Lower bounds from spin-reflection positivity for an acyclic C₁₂H₁₄ non-Kekulé diradical in the Pariser–Parr–Pople model

The molecule is C₁₂H₁₄, with the SMILES [CH2]C=CC(C=CC([CH2])=C)=CC=C. Its 12 carbons, numbered in that order, have one π orbital each, and the 11 bonds are 1–2–…–8, 10–11–12, 4–10 and 7–9. The Hamiltonian is H = −t Σ hᵢⱼ + U Σ nᵢ↑nᵢ↓ + Σ Vᵢⱼ(nᵢ − 1)(nⱼ − 1), where hᵢⱼ = Σσ (c†ᵢσ cⱼσ + h.c.) hops along a bond. Here t = 2.4 eV and U = 8 eV. The geometry is idealized as flat, with bonds of 1.4 Å and 120° angles; 1–2–3–4, 2–3–4–5, 10–4–5–6, 3–4–10–11, 4–5–6–7, 5–6–7–9 and 4–10–11–12 are trans. The last sum has each pair of atoms once. At r Å apart, Vᵢⱼ is the screened form U/(2√(1 + 0.6117r²)) rounded to 0.01 eV, which at the shortest distances gives 2.70 eV at 1.40 Å, 1.87 eV at 2.42 Å and 1.66 eV at 2.80 Å.

E(M) is the lowest energy of this finite lattice model with 12 π electrons and Sᶻ = M, that is, with total spin at least M. We certify these energies and the spin gap.

Bounds are rounded outwards (lower ones down, upper ones up), unless marked ≈. Differences and percentages come from the printed numbers, and errors marked < are rounded up.

Atoms 1, 3, 5, 7, 10 and 12 form one sublattice, against six in the other, and we start from half the difference, M = 0. Exchange particles and holes for the down spins, with a sign on one sublattice. A state becomes a 924×924 matrix W, indexed by the occupations a of six up electrons and b of six down holes. H acts as L(W) = TW + WT + D∘W, where T is the spinless hopping, ∘ multiplies entries, and D(a, b) = ½Σᵢⱼ Vᵢⱼ(aᵢ − bᵢ)(aⱼ − bⱼ) with Vᵢᵢ = 8 eV. Moving one electron from atom 1 to 2 costs D = 8 − 2.7 = 5.3 eV. The matrix V has no eigenvalue below 4.64 eV, so the cross term −a·Vb is minus a Gram matrix.

Replacing a Hermitian W by |W| can't raise that term and changes no other, so some lowest state has W₀ ⪰ 0 (Lieb). If W ≻ 0 and L(W) ⪰ eW, then E(0) tr(W₀W) = tr(W₀L(W)) ≥ e tr(W₀W). This matrix form of Barta's bound needs only 924×924 factorizations for 853,776 amplitudes. The Hückel levels are ±5.056, ±4.252, ±3.394, ±2.607, ±1.184 and 0 (twice) eV. W = 1 has L(W) = 2T, so the lowest six give e ≈ 2×(−16.493) = −32.986 eV. The best determinant found gives −18.83587 eV and a converged Lanczos vector −20.68803 eV. Errors below are measured from the latter, as shares of the correlation energy between the two, 1.85216 eV.

The matrix exp(−βT) is a projected spin-density-wave state, and multiplying its entries by exp(−gD), a Jastrow factor, keeps it positive (β and g are in 1/eV). With tr W² = 1 and δ = 10⁻⁷ added to the diagonal, the largest e and the Rayleigh quotient bracket E(0) (a dash is below −100):

β | g = 0 | g = 0.02 | g = 0.05 | g = 0.07 | g = 0.1
0.2 | [−23.3, −16.9] | [−23.8, −16.3] | [−24.6, −15.1] | [−25.1, −14.2] | [−25.9, −12.8]
0.4 | [–, −19.3] | [−57, −19.6] | [−22.3, −19.5] | [−22.2, −19.2] | [−23.1, −18.3]
0.5 | [–, −19.1] | [−87, −19.76] | [−27.2, −20.11] | [−21.8, −20.00] | [−22.4, −19.3]
1 | [–, −18.1] | [–, −19.1] | [−54, −20.08] | [−39, −20.39] | [−29.7, −20.36]
2 | [–, −17.5] | [–, −18.6] | [−86, −19.72] | [−67, −20.12] | [−52, −20.24]
5 | [–, −17.3] | [–, −18.4] | [–, −19.5] | [–, −19.99] | [−87, −20.14]

The best lower bound here, at β = 0.5 and g = 0.07, errs by 60%, and the best upper bound, at β = 1 and g = 0.07, by 16%. The latter state's own lower bound is worse than that of W = 1. Lanczos vectors grown from W = 1 needn't be positive, so δ is tuned for their lower bounds.

steps | least eigenvalue of W | δ | E(0) ≥ | error | E(0) ≤ | error
4 | −0.03 | 0.1 | −26.41 | 309% | −16.992 | 200%
8 | −0.007 | 0.03 | −22.90 | 119% | −20.306 | 21%
12 | −0.004 | 0.1 | −25.60 | 265% | −20.627 | 3.3%
16 | −7×10⁻⁴ | 0.01 | −22.95 | 122% | −20.6784 | 0.52%
24 | −5×10⁻⁵ | 3×10⁻⁴ | −21.12 | 23% | −20.68797 | 0.0032%
32 | −10⁻⁶ | 3×10⁻⁵ | −20.718 | 1.6% | −20.68803 | <0.0006%

After 97 Lanczos steps, W's eigenvalues begin 0.601, 0.600, 0.180, 0.180 and 0.152, and two of the 924 are below 10⁻⁷. With δ = 10⁻⁹ it proves −20.68804 ≤ E(0) ≤ −20.68803 eV, in 14 s. Other sectors go the same way.

M | size of W | free electrons | E(M) ≥ | E(M) ≤ | E(M) − E(M − 1)
0 | 924 | −32.986 | −20.6881 | −20.6880 | –
1 | 792 | −32.986 | −20.6339 | −20.6337 | [0.0541, 0.0544]
2 | 495 | −30.618 | −19.2511 | −19.2510 | [1.3826, 1.3829]
3 | 220 | −25.404 | −15.7874 | −15.7873 | [3.4636, 3.4638]
4 | 66 | −18.616 | −11.6803 | −11.6802 | [4.1070, 4.1072]
5 | 12 | −10.112 | −6.1821 | −6.1820 | [5.4981, 5.4983]
6 | 1 | 0.000 | 0.0000 | 0.0000 | [6.1820, 6.1821]

So the ground state is a singlet, and the lowest state of higher spin is 0.0541 to 0.0544 eV above it, against 0.000 eV for free electrons.